Which rows of the Q and G conditions a lower bound can do without

Example 1: CoNH₂⁺ with its Co–N bond stretched to 2.30 Å (quartet), in 6-31G

CoNH₂⁺, with its Co–N bond stretched from 1.75 to 2.30 Å. Its nuclei are fixed at these points, in Å:
Co 0 0 0.608
N 0 0 −1.692
H3 0 0.836 −2.278
H4 0 −0.836 −2.278
We keep 15 electrons in 30 localized ROHF/6-31G orbitals of the quartet, and freeze 20 core electrons. Filled in Hartree–Fock: 1 = d(Co), 2 = dyz(Co), 3 = σ(Co–N), 4 = px(N), 5 = σ(N–H3), 6 = σ(N–H4). Half filled: 7 = dxy(Co), 8 = dxz(Co), 9 = d′(Co). Empty: 10 = σ*(Co–N), 11 = σ*(N–H3), 12 = σ*(N–H4). Outer (empty, and beyond the valence shells): 13–24 = s, px, py, pz, px′, py′, pz′, dxy, dyz, dz², dxz, dx²−y² on Co; 25–28 = s, px, py, pz on N; 29 = s on H3; 30 = s on H4.

H is the Hamiltonian in these orbitals, defined by its integrals rounded to doubles, and E₀ is its lowest quartet energy, in this finite basis and not the continuum. Energies are in millihartree, measured from the Hartree–Fock energy, rounded to −1436.47297 hartree. Hartree–Fock means the solution that our iterations reach, which need not be the lowest. Bounds are proved, rounding errors included, and other numbers are only computed. The bounds are rounded outwards, and the windows between them come from the printed numbers, as do percentages. A solve can stop short of its optimum, usually by under 0.1 millihartree, so two solves of the same program can differ slightly.

A lower bound L comes from a semidefinite program that writes H − L as a sum of squares, plus terms that vanish at this electron number and spin. The P, Q and G conditions supply the squares O†O in which O is a sum of terms a_p a_q (P), of terms a†_p a†_q (Q), or of terms a†_p a_q and a constant (G). We take the state with S_z = S. The dual program minimizes the energy over one- and two-electron density matrices that give the vanishing terms a zero mean and no allowed square a negative one. No real state need have these relaxed density matrices. A square's mean is a quadratic form in its coefficients, so each condition says that this form's matrix has no negative eigenvalue. To write it, we normal-order the terms with respect to Hartree–Fock, and count distinct products of spin-orbital operators as orthonormal.

An upper bound comes from a trial state, for which we try two or more choices of orbitals and starting point, suggested by a rough solve of a larger program that also has squares of cubic operators, and keep the most promising. Apart from the bound, we compute the state's second-order perturbation correction, from a random sample of its terms if there are too many to sum.

A selected-CI trial state of about 2 million determinants in natural orbitals gives E₀ ≤ −260.6, and second-order perturbation theory would lower its energy by 2.1. P, Q and G give E₀ ≥ −367.3, so the window between the bounds is 106.7 wide.

Each of P, Q and G splits into blocks by the spin of O, with a row for each of its orthonormal two-operator terms. The table describes an optimal certificate. A block's weight is the sum of its squared coefficients, its rank counts the orthogonal squares that weigh over 1 millihartree, and its slack is the mean of its squares in the trial state.
block | rows | rank | weight | slack
same-spin P | 870 | 443 | 37000 | 12.6
opposite-spin P | 900 | 488 | 47000 | 15.5
same-spin Q | 870 | 14 | 140 | 0.3
opposite-spin Q | 900 | 31 | 1300 | 6.2
spin-conserving G | 1800 | 264 | 35000 | 59.4
spin-flip G | 1800 | 219 | 10000 | 12.4

We now remove rows from Q and G, to make the program smaller. We sort the orbitals into classes: b = 5, 6 (filled bonds to H); B = 11, 12 (empty antibonds to H); f = 1–4 (other filled); h = 7–9 (half filled); e = 10, 13–30 (other empty). The rows b†e of G are the terms a†_p a_q with p in b and q in e, the rows b†e† of Q are the terms a†_p a†_q, and ∗ is any orbital. Each round tries several removals, solves each roughly to find its loss, and keeps the one that loses least per row. We then solve that one accurately, so its bound can differ a little from what the loss suggests. Before solving, we find the rows' weight in the present certificate, and their deletion cost: the mean that the squares would have at the relaxed density matrices, where they now vanish, if we just deleted those terms.

A round's candidates are all such sets of rows, each within one block, that hold over 3.5% of the rows left in Q and G, counting as one any that would remove the same pairs of orbitals from the same block. With P, Q and G alone, we pass over any candidate that has 30% or more of the weight that Q and G began with. If we have more than eight to choose from, we try the four with the lowest value of (deletion cost + 0.01 × weight + 0.3)/rows^1.5, and four others at random. We leave out of the tables any whose solve doesn't converge. We stop after 11 rounds, or sooner if our losses reach half the window of P, Q and G, or if a round has fewer than four removals to compare.

Round 1, with 5370 rows of Q and G. We try 8 of the 20 candidates.
removal | rows | weight | deletion cost
(a) e†e† from same-spin Q | 342 | 0.2 | 0.18
(b) e†∗† from same-spin Q | 760 | 20 | 0.35
(c) ∗†∗† from same-spin Q | 870 | 140 | 0.00
(d) e†e† from opposite-spin Q | 361 | 7.9 | 5.2
(e) ∗†∗† from opposite-spin Q | 900 | 1300 | 0.00
(f) e†∗ from spin-flip G | 1140 | 1800 | 12.5
(g) ∗†e from spin-flip G | 1140 | 8600 | 14.2
(h) ∗†∗ from spin-flip G | 1800 | 10000 | 0.00
Losses (here and below, from the unrounded bounds), smallest first: (a) 0.16, (b) 0.35, (c) 0.63, (d) 4.4, (f) 11.0, (g) 11.5, (h) 16.9, (e) 33.3.
We remove (b), which leaves E₀ ≥ −367.6, a window of 107.0.

Round 2, with 4610 rows of Q and G. We try 8 of the 21 candidates.
removal | rows | weight | deletion cost
(a) e†e† from opposite-spin Q | 361 | 8.1 | 5.3
(b) e†∗† from opposite-spin Q | 779 | 73 | 10.5
(c) ∗†∗† from opposite-spin Q | 900 | 1300 | 0.00
(d) f†∗ from spin-conserving G | 240 | 9800 | 142
(e) e†e from spin-conserving G | 722 | 5700 | 54.2
(f) f†∗ from spin-flip G | 240 | 2600 | 10.2
(g) h†∗ from spin-flip G | 180 | 2500 | 4.6
(h) e†∗ from spin-flip G | 1140 | 1800 | 12.5
Losses, smallest first: (a) 4.4, (g) 5.0, (f) 10.9, (h) 11.0, (b) 11.3, (c) 34.1, (e) 4110, (d) 6290.
We remove (h), which leaves E₀ ≥ −378.6, a window of 118.0.

Round 3, with 3470 rows of Q and G. We try 8 of the 21 candidates.
removal | rows | weight | deletion cost
(a) f†e† from opposite-spin Q | 152 | 67 | 6.1
(b) e†e† from opposite-spin Q | 361 | 9.7 | 6.4
(c) e†∗† from opposite-spin Q | 779 | 93 | 12.0
(d) ∗†∗† from opposite-spin Q | 900 | 1400 | 0.00
(e) h†∗ from spin-conserving G | 180 | 7800 | 142
(f) ∗†f from spin-conserving G | 240 | 1700 | 168
(g) ∗†e from spin-flip G | 418 | 1700 | 1.9
(h) ∗†∗ from spin-flip G | 660 | 2600 | 0.00
Losses, smallest first: (g) 2.9, (b) 5.1, (h) 6.1, (a) 7.6, (c) 11.9, (d) 34.9, (e) 937, (f) 5840.
We remove (g), which leaves E₀ ≥ −381.6, a window of 121.0.

Round 4, with 3052 rows of Q and G. We try 8 of the 27 candidates.
removal | rows | weight | deletion cost
(a) ∗†∗† from same-spin Q | 110 | 17 | 0.00
(b) h†e† from opposite-spin Q | 114 | 4.2 | 0.51
(c) e†e† from opposite-spin Q | 361 | 9.7 | 6.4
(d) e†∗† from opposite-spin Q | 779 | 99 | 12.6
(e) ∗†∗† from opposite-spin Q | 900 | 1500 | 0.00
(f) f†e from spin-conserving G | 152 | 8900 | 68.5
(g) h†e from spin-conserving G | 114 | 7100 | 49.7
(h) e†h from spin-conserving G | 114 | 84 | 54.7
Losses, smallest first: (a) 0.02, (b) 1.3, (c) 5.0, (d) 12.2, (e) 36.6, (h) 330, (g) 857, (f) 867.
We remove (a), which leaves E₀ ≥ −381.6, a window of 121.0.

Round 5, with 2942 rows of Q and G. We try 8 of the 26 candidates.
removal | rows | weight | deletion cost
(a) f†∗† from opposite-spin Q | 224 | 930 | 9.1
(b) h†e† from opposite-spin Q | 114 | 4.3 | 0.51
(c) e†e† from opposite-spin Q | 361 | 9.7 | 6.4
(d) e†∗† from opposite-spin Q | 779 | 99 | 12.6
(e) ∗†∗† from opposite-spin Q | 900 | 1500 | 0.00
(f) B†∗ from spin-conserving G | 120 | 2700 | 91.8
(g) e†h from spin-conserving G | 114 | 84 | 54.7
(h) ∗†∗ from spin-flip G | 242 | 600 | 0.00
Losses, smallest first: (b) 1.3, (h) 3.5, (c) 5.0, (d) 12.5, (a) 35.6, (e) 38.9, (f) 214, (g) 330.
We remove (b), which leaves E₀ ≥ −382.9, a window of 122.3.

Round 6, with 2828 rows of Q and G. We try 8 of the 24 candidates.
removal | rows | weight | deletion cost
(a) b†∗† from opposite-spin Q | 116 | 460 | 6.8
(b) e†e† from opposite-spin Q | 361 | 9.5 | 6.2
(c) e†∗† from opposite-spin Q | 665 | 88 | 11.5
(d) ∗†∗† from opposite-spin Q | 786 | 1400 | 0.00
(e) b†∗ from spin-conserving G | 120 | 11000 | 128
(f) e†f from spin-conserving G | 152 | 130 | 91.1
(g) ∗†B from spin-conserving G | 120 | 3800 | 76.5
(h) ∗†∗ from spin-flip G | 242 | 600 | 0.00
Losses, smallest first: (h) 3.7, (b) 5.0, (a) 8.3, (c) 11.2, (d) 37.6, (g) 255, (f) 373, (e) 470.
We remove (b), which leaves E₀ ≥ −387.9, a window of 127.3.

Round 7, with 2467 rows of Q and G. We try 8 of the 25 candidates.
removal | rows | weight | deletion cost
(a) B†∗† from opposite-spin Q | 116 | 13 | 3.3
(b) f†∗† from opposite-spin Q | 224 | 670 | 2.1
(c) e†∗† from opposite-spin Q | 304 | 35 | 5.5
(d) ∗†∗† from opposite-spin Q | 425 | 990 | 0.00
(e) f†e from spin-conserving G | 152 | 9200 | 74.9
(f) ∗†B from spin-conserving G | 120 | 4000 | 80.1
(g) ∗†f from spin-flip G | 88 | 170 | 2.0
(h) ∗†∗ from spin-flip G | 242 | 620 | 0.00
Losses, smallest first: (a) 1.7, (g) 3.2, (h) 3.9, (c) 6.2, (b) 30.4, (d) 32.5, (f) 261, (e) 950.
We remove (a), which leaves E₀ ≥ −389.6, a window of 129.0.

Round 8, with 2351 rows of Q and G. We try 8 of the 24 candidates.
removal | rows | weight | deletion cost
(a) b†∗† from opposite-spin Q | 108 | 62 | 0.47
(b) e†∗† from opposite-spin Q | 228 | 27 | 4.1
(c) ∗†∗† from opposite-spin Q | 309 | 780 | 0.00
(d) b†∗ from spin-conserving G | 120 | 11000 | 138
(e) e†e from spin-conserving G | 722 | 7300 | 61.3
(f) e†∗ from spin-conserving G | 1140 | 7800 | 240
(g) f†∗ from spin-flip G | 88 | 100 | 2.5
(h) ∗†∗ from spin-flip G | 242 | 610 | 0.00
Losses, smallest first: (g) 3.1, (h) 3.9, (b) 5.1, (a) 5.6, (c) 30.9, (d) 793, (e) 5110, (f) 7630.
We remove (h), which leaves E₀ ≥ −393.5, a window of 132.9.

Round 9, with 2109 rows of Q and G. We try 8 of the 26 candidates.
removal | rows | weight | deletion cost
(a) b†e† from opposite-spin Q | 76 | 2.5 | 0.06
(b) b†∗† from opposite-spin Q | 108 | 86 | 0.44
(c) e†∗† from opposite-spin Q | 228 | 26 | 3.8
(d) ∗†∗† from opposite-spin Q | 309 | 910 | 0.00
(e) b†e from spin-conserving G | 76 | 6900 | 17.5
(f) f†∗ from spin-conserving G | 240 | 12000 | 163
(g) e†B from spin-conserving G | 76 | 280 | 4.3
(h) e†e from spin-conserving G | 722 | 7300 | 59.5
Losses, smallest first: (a) 0.07, (c) 4.7, (b) 5.3, (g) 14.5, (d) 50.0, (e) 162, (h) 5100, (f) 9230.
We remove (a), which leaves E₀ ≥ −393.5, a window of 132.9.

Round 10, with 2033 rows of Q and G. We try 8 of the 23 candidates.
removal | rows | weight | deletion cost
(a) f†e† from opposite-spin Q | 152 | 22 | 3.7
(b) f†∗† from opposite-spin Q | 208 | 630 | 1.4
(c) ∗†∗† from opposite-spin Q | 233 | 900 | 0.00
(d) b†∗ from spin-conserving G | 120 | 11000 | 142
(e) B†e from spin-conserving G | 76 | 1800 | 8.0
(f) h†∗ from spin-conserving G | 180 | 8200 | 151
(g) e†f from spin-conserving G | 152 | 140 | 97.6
(h) e†e from spin-conserving G | 722 | 7400 | 59.6
Losses, smallest first: (a) 4.6, (e) 17.1, (b) 43.9, (c) 50.0, (g) 420, (f) 1320, (d) 1830, (h) 5580.
We remove (a), which leaves E₀ ≥ −398.1, a window of 137.5.

Round 11, with 1881 rows of Q and G. We try 8 of the 21 candidates.
removal | rows | weight | deletion cost
(a) ∗†∗† from opposite-spin Q | 81 | 820 | 0.00
(b) f†e from spin-conserving G | 152 | 9400 | 78.2
(c) e†B from spin-conserving G | 76 | 280 | 4.3
(d) e†f from spin-conserving G | 152 | 150 | 101
(e) e†e from spin-conserving G | 722 | 7400 | 59.1
(f) e†∗ from spin-conserving G | 1140 | 7900 | 241
(g) ∗†b from spin-conserving G | 120 | 2000 | 131
(h) ∗†B from spin-conserving G | 120 | 4400 | 88.2
Losses, smallest first: (c) 14.8, (a) 45.4, (d) 432, (h) 444, (g) 966, (b) 1090, (e) 5840, (f) 8940.
We remove (c), which leaves E₀ ≥ −412.9, a window of 152.3.

In all, removing 66% of the rows of Q and G has taken the window from 106.7 to 152.3.

Example 2: CuP at 3.10 Å (triplet), in 6-31G

The definitions and methods carry over from above, with every symbol now referring to this example.

CuP, with its nuclei 3.10 Å apart along z. We keep 16 electrons in 26 localized ROHF/6-31G orbitals of the triplet, and freeze 28 core electrons. Filled in Hartree–Fock: 1 = dxy(Cu), 2 = dx²−y²(Cu), 3 = dyz(Cu), 4 = dxz(Cu), 5 = dz²(Cu), 6 = σ(Cu–P), 7 = s(P). Half filled: 8 = px(P), 9 = py(P). Empty: 10 = σ*(Cu–P). Outer (empty, and beyond the valence shells): 11–22 = s, px, py, pz, px′, py′, pz′, dxy, dyz, dz², dxz, dx²−y² on Cu; 23–26 = s, px, py, pz on P.

H is the Hamiltonian in these orbitals, defined by its integrals rounded to doubles, and E₀ is its lowest triplet energy, in this finite basis and not the continuum. Energies are in millihartree, measured from the Hartree–Fock energy, rounded to −1979.24146 hartree.

The T2′ condition supplies (C + u)†(C + u) + (C + v)(C + v)†, whose three-body parts cancel. Here C is a sum of cubic terms a†_p a_q a_r, and u and v are sums of single annihilators. We take the state with S_z = S, and use the terms of T2′ that change S_z by ½.

A selected-CI trial state of about 1 million determinants in natural orbitals gives E₀ ≤ −265.2, and second-order perturbation theory would lower its energy by 1.3. P, Q and G give E₀ ≥ −336.3, so the window between the bounds is 71.1 wide.

We also impose T2′ on the 4860 index triples pqr with at least two indices occupied in the mean field, and keep it throughout this search. Then E₀ ≥ −310.1, a window of 44.9.

The table describes an optimal certificate, apart from its T2′ squares. With T2′, the ranks can depend on how many squares our solver starts with, and need not be what the optimum requires.
block | rows | rank | weight | slack
same-spin P | 650 | 283 | 12000 | 2.6
opposite-spin P | 676 | 309 | 16000 | 7.8
same-spin Q | 650 | 25 | 1200 | 1.6
opposite-spin Q | 676 | 33 | 3300 | 4.6
spin-conserving G | 1352 | 147 | 13000 | 14.4
spin-flip G | 1352 | 117 | 2000 | 2.0

We now remove rows from Q and G, to make the program smaller. We sort the orbitals into classes: d = 18–22 (outer d or f); f = 1–7 (filled); h = 8, 9 (half filled); e = 10 (empty valence); o = 11–17, 23–26 (other outer). The rows d†o of G are the terms a†_p a_q with p in d and q in o, the rows d†o† of Q are the terms a†_p a†_q, and ∗ is any orbital.

Round 1, with 4030 rows of Q and G. We try 8 of the 30 candidates.
removal | rows | weight | deletion cost
(a) d†∗† from same-spin Q | 230 | 3.7 | 0.74
(b) f†o† from same-spin Q | 154 | 0.9 | 0.08
(c) o†∗† from same-spin Q | 440 | 1.2 | 0.35
(d) f†∗† from opposite-spin Q | 315 | 3300 | 10.5
(e) ∗†∗ from spin-conserving G | 1352 | 13000 | 22.2
(f) d†∗ from spin-flip G | 260 | 28 | 0.46
(g) ∗†d from spin-flip G | 260 | 250 | 0.66
(h) ∗†o from spin-flip G | 572 | 1500 | 3.4
Losses (here and below, from the unrounded bounds), smallest first: (b) 0.16, (f) 0.31, (c) 0.59, (g) 0.62, (a) 0.70, (h) 2.1, (d) 39.9, (e) 3490.
We remove (b), which leaves E₀ ≥ −310.3, a window of 45.1.

Round 2, with 3876 rows of Q and G. We try 8 of the 29 candidates.
removal | rows | weight | deletion cost
(a) d†∗† from same-spin Q | 230 | 3.6 | 0.72
(b) o†∗† from same-spin Q | 286 | 0.3 | 0.27
(c) f†o† from opposite-spin Q | 154 | 12 | 0.91
(d) f†∗ from spin-conserving G | 364 | 8700 | 142
(e) o†f from spin-conserving G | 154 | 19 | 16.0
(f) o†∗ from spin-conserving G | 572 | 1700 | 48.8
(g) d†∗ from spin-flip G | 260 | 28 | 0.46
(h) o†∗ from spin-flip G | 572 | 220 | 2.1
Losses, smallest first: (g) 0.32, (b) 0.42, (a) 0.69, (h) 1.1, (c) 1.2, (e) 15.4, (f) 771, (d) 997.
We remove (g), which leaves E₀ ≥ −310.6, a window of 45.4.

Round 3, with 3616 rows of Q and G. We try 8 of the 28 candidates.
removal | rows | weight | deletion cost
(a) d†∗† from same-spin Q | 230 | 3.6 | 0.71
(b) o†∗† from same-spin Q | 286 | 0.3 | 0.27
(c) d†∗† from opposite-spin Q | 235 | 16 | 3.4
(d) o†∗† from opposite-spin Q | 451 | 20 | 6.6
(e) ∗†∗ from spin-conserving G | 1352 | 13000 | 22.6
(f) f†o from spin-flip G | 154 | 1100 | 2.0
(g) o†∗ from spin-flip G | 572 | 230 | 2.1
(h) ∗†∗ from spin-flip G | 1092 | 1800 | 0.00
Losses, smallest first: (b) 0.41, (a) 0.67, (g) 0.95, (f) 1.6, (h) 2.2, (c) 3.2, (d) 4.6, (e) 4030.
We remove (b), which leaves E₀ ≥ −311.1, a window of 45.9.

Round 4, with 3330 rows of Q and G. We try 8 of the 28 candidates.
removal | rows | weight | deletion cost
(a) ∗†∗† from same-spin Q | 210 | 1100 | 0.00
(b) f†∗ from spin-conserving G | 364 | 8600 | 142
(c) o†∗ from spin-conserving G | 572 | 1600 | 49.3
(d) ∗†f from spin-conserving G | 364 | 1900 | 150
(e) o†f from spin-flip G | 154 | 1.1 | 0.86
(f) o†∗ from spin-flip G | 572 | 220 | 2.1
(g) ∗†d from spin-flip G | 210 | 120 | 0.35
(h) ∗†∗ from spin-flip G | 1092 | 1800 | 0.00
Losses, smallest first: (e) 0.28, (g) 0.39, (f) 0.89, (h) 2.1, (a) 11.4, (d) 553, (c) 810, (b) 1030.
We remove (f), which leaves E₀ ≥ −311.9, a window of 46.7.

Round 5, with 2758 rows of Q and G. We try 8 of the 34 candidates.
removal | rows | weight | deletion cost
(a) f†∗† from same-spin Q | 154 | 1100 | 0.50
(b) d†o† from opposite-spin Q | 110 | 0.1 | 0.09
(c) f†o† from opposite-spin Q | 154 | 11 | 0.92
(d) o†∗† from opposite-spin Q | 451 | 20 | 6.7
(e) d†o from spin-conserving G | 110 | 87 | 0.55
(f) ∗†∗ from spin-conserving G | 1352 | 13000 | 22.4
(g) f†f from spin-flip G | 98 | 16 | 0.91
(h) h†∗ from spin-flip G | 104 | 13 | 0.28
Losses, smallest first: (h) 0.04, (b) 0.09, (g) 0.23, (c) 1.2, (e) 1.2, (d) 4.7, (a) 11.3, (f) 4240.
We remove (h), which leaves E₀ ≥ −312.0, a window of 46.8.

Round 6, with 2654 rows of Q and G. We try 8 of the 32 candidates.
removal | rows | weight | deletion cost
(a) d†∗† from same-spin Q | 120 | 3.3 | 0.66
(b) d†o† from opposite-spin Q | 110 | 0.1 | 0.09
(c) f†o† from opposite-spin Q | 154 | 11 | 0.91
(d) o†∗† from opposite-spin Q | 451 | 20 | 6.7
(e) f†∗ from spin-conserving G | 364 | 8700 | 141
(f) o†f from spin-conserving G | 154 | 20 | 17.2
(g) ∗†h from spin-conserving G | 104 | 640 | 11.5
(h) ∗†f from spin-flip G | 112 | 13 | 0.87
Losses, smallest first: (b) 0.09, (h) 0.25, (a) 0.63, (c) 1.2, (d) 4.7, (g) 11.1, (f) 16.8, (e) 1060.
We remove (b), which leaves E₀ ≥ −312.1, a window of 46.9.

Round 7, with 2544 rows of Q and G. We try 8 of the 31 candidates.
removal | rows | weight | deletion cost
(a) d†∗† from same-spin Q | 120 | 3.3 | 0.65
(b) f†∗† from same-spin Q | 154 | 1100 | 0.50
(c) d†∗† from opposite-spin Q | 125 | 15 | 3.2
(d) f†o† from opposite-spin Q | 154 | 11 | 0.90
(e) o†∗† from opposite-spin Q | 341 | 20 | 6.6
(f) o†∗ from spin-conserving G | 572 | 1700 | 51.1
(g) ∗†f from spin-flip G | 112 | 13 | 0.87
(h) ∗†∗ from spin-flip G | 416 | 820 | 0.00
Losses, smallest first: (g) 0.25, (a) 0.63, (d) 1.2, (h) 1.2, (c) 3.0, (e) 4.6, (b) 11.3, (f) 910.
We remove (g), which leaves E₀ ≥ −312.3, a window of 47.1.

Round 8, with 2432 rows of Q and G. We try 8 of the 29 candidates.
removal | rows | weight | deletion cost
(a) d†∗† from same-spin Q | 120 | 3.3 | 0.64
(b) f†∗† from same-spin Q | 154 | 1000 | 0.49
(c) f†o† from opposite-spin Q | 154 | 11 | 0.91
(d) o†∗† from opposite-spin Q | 341 | 20 | 6.6
(e) h†∗ from spin-conserving G | 104 | 880 | 9.1
(f) o†d from spin-conserving G | 110 | 75 | 0.33
(g) o†∗ from spin-conserving G | 572 | 1700 | 51.3
(h) ∗†o from spin-conserving G | 572 | 5700 | 51.7
Losses, smallest first: (a) 0.62, (f) 1.0, (c) 1.2, (d) 4.6, (b) 11.3, (e) 14.0, (g) 916, (h) 942.
We remove (a), which leaves E₀ ≥ −313.0, a window of 47.8.

Round 9, with 2312 rows of Q and G. We try 8 of the 28 candidates.
removal | rows | weight | deletion cost
(a) f†o† from opposite-spin Q | 154 | 11 | 0.88
(b) h†∗† from opposite-spin Q | 100 | 31 | 1.5
(c) o†o† from opposite-spin Q | 121 | 3.4 | 3.3
(d) o†∗† from opposite-spin Q | 341 | 20 | 6.5
(e) o†d from spin-conserving G | 110 | 70 | 0.35
(f) o†∗ from spin-conserving G | 572 | 1700 | 50.7
(g) ∗†h from spin-conserving G | 104 | 640 | 11.5
(h) ∗†∗ from spin-flip G | 304 | 680 | 0.00
Losses, smallest first: (h) 0.95, (e) 0.99, (a) 1.2, (b) 1.5, (c) 3.3, (d) 4.5, (g) 11.0, (f) 916.
We remove (h), which leaves E₀ ≥ −313.9, a window of 48.7.

Round 10, with 2008 rows of Q and G. We try 8 of the 24 candidates.
removal | rows | weight | deletion cost
(a) d†∗† from opposite-spin Q | 125 | 14 | 2.9
(b) f†o† from opposite-spin Q | 154 | 11 | 0.89
(c) o†∗† from opposite-spin Q | 341 | 19 | 6.5
(d) ∗†∗† from opposite-spin Q | 566 | 3000 | 0.00
(e) d†o from spin-conserving G | 110 | 89 | 0.51
(f) d†∗ from spin-conserving G | 260 | 1000 | 94.3
(g) o†d from spin-conserving G | 110 | 69 | 0.28
(h) o†∗ from spin-conserving G | 572 | 1800 | 49.9
Losses, smallest first: (g) 0.94, (b) 1.2, (e) 1.2, (a) 2.8, (c) 4.4, (d) 40.1, (f) 83.4, (h) 956.
We remove (b), which leaves E₀ ≥ −315.1, a window of 49.9.

Round 11, with 1854 rows of Q and G. We try 8 of the 26 candidates.
removal | rows | weight | deletion cost
(a) f†∗† from same-spin Q | 84 | 780 | 0.01
(b) f†∗† from opposite-spin Q | 161 | 2800 | 9.5
(c) h†∗† from opposite-spin Q | 100 | 22 | 1.1
(d) o†∗† from opposite-spin Q | 187 | 7.5 | 4.9
(e) d†o from spin-conserving G | 110 | 86 | 0.58
(f) f†d from spin-conserving G | 70 | 3700 | 87.0
(g) o†d from spin-conserving G | 110 | 67 | 0.35
(h) ∗†∗ from spin-conserving G | 1352 | 13000 | 24.7
Losses, smallest first: (g) 0.92, (c) 1.1, (e) 1.2, (d) 3.2, (a) 10.1, (b) 39.1, (f) 208, (h) 4440.
We remove (g), which leaves E₀ ≥ −316.0, a window of 50.8.

In all, removing 57% of the rows of Q and G has taken the window from 44.9 to 50.8.